Shooting with a truncated series for a quadratic-plus-quartic potential in two dimensions

(a) A particle in two dimensions has H = −∇² + V with V = r⁴/20 + r²/4 (ħ²/2m = 1). E₀ is its lowest energy with angular momentum ℓ = 1. Enclose E₀ with a few terms of a Taylor series.
(b) As in (a), with V = r⁴/20 + r²/2.

(a) Writing ψ = re^(iθ)f(r) makes f a radial function in 4 dimensions, with ∇²f = f″ + 3f′/r and weight r³.

Solve (H − E)Pφ = 0 by a series P = Σcₙrⁿ with c₀ = 1, and cut it off, leaving (H − E)Pφ = Rφ. If P > 0 and R ≥ 0, Barta's inequality gives E₀ ≥ E. If R ≤ 0 up to a first zero of P, then Pφ cut off there is a trial state, and E₀ ≤ E.

With E = 5/2 and φ = e^(−r²/2), n(n + 2)cₙ = (2n − 5/2)cₙ₋₂ − (3/4)cₙ₋₄ + (1/20)cₙ₋₆. So c₂ = (3/2)/8 = 3/16 and c₄ = (33/32 − 3/4)/24 = 3/256. Stopping there,
  P = 3r⁴/256 + 3r²/16 + 1 > 0
  R = 3r⁸/5120 + 3r⁶/5120 + 53r⁴/2560 ≥ 0
so E₀ ≥ 5/2 = 2.5.

With E = 3 and φ = e^(−r²/4), n(n + 2)cₙ = (n − 3)cₙ₋₂ + (1/20)cₙ₋₆. So c₂ = (−1)/8 = −1/8, c₄ = (−1/8)/24 = −1/192 and c₆ = (−1/64 + 1/20)/48 = 11/15360. Stopping there,
  P(3) = 1 − 9/8 − 27/64 + 2673/5120 < 0
  −R = −11r¹⁰/307200 + r⁸/3840 + 41r⁶/15360 = r⁶(9 − r²)(11r²/307200 + 19/307200) + 649r⁶/307200 ≥ 0 up to r = 3
so E₀ ≤ 3.

So 2.50 ≤ E₀ ≤ 3.00, a gap of 19% of the height above the bottom of the well. Numerically (uncertified) E₀ ≈ 2.684. On the same scale the lower bound misses it by 6.9%, and the upper by 12%.

(b) With E = 31/10 and φ = e^(−r²/2), n(n + 2)cₙ = (2n − 31/10)cₙ₋₂ − (1/2)cₙ₋₄ + (1/20)cₙ₋₆. So c₂ = (9/10)/8 = 9/80 and c₄ = (441/800 − 1/2)/24 = 41/19200. Stopping there,
  P = 41r⁴/19200 + 9r²/80 + 1 > 0
  R = 41r⁸/384000 + 7r⁶/1536 + 2449r⁴/192000 ≥ 0
so E₀ ≥ 31/10 = 3.1.

With E = 17/5 and φ = e^(−r²/2), n(n + 2)cₙ = (2n − 17/5)cₙ₋₂ − (1/2)cₙ₋₄ + (1/20)cₙ₋₆. So c₂ = (3/5)/8 = 3/40 and c₄ = (69/200 − 1/2)/24 = −31/4800. Stopping there,
  P(6) = 1 + 27/10 − 837/100 < 0
  −R = 31r⁸/96000 − 67r⁶/9600 + 1033r⁴/24000 = (31/96000)r⁴(r² − 335/31)² + 5289r⁴/992000 ≥ 0 up to r = 6
so E₀ ≤ 17/5 = 3.4.

So 3.10 ≤ E₀ ≤ 3.40, a gap of 9.2% of the height above the bottom of the well. Numerically (uncertified) E₀ ≈ 3.276. On the same scale the lower bound misses it by 5.4%, and the upper by 3.8%.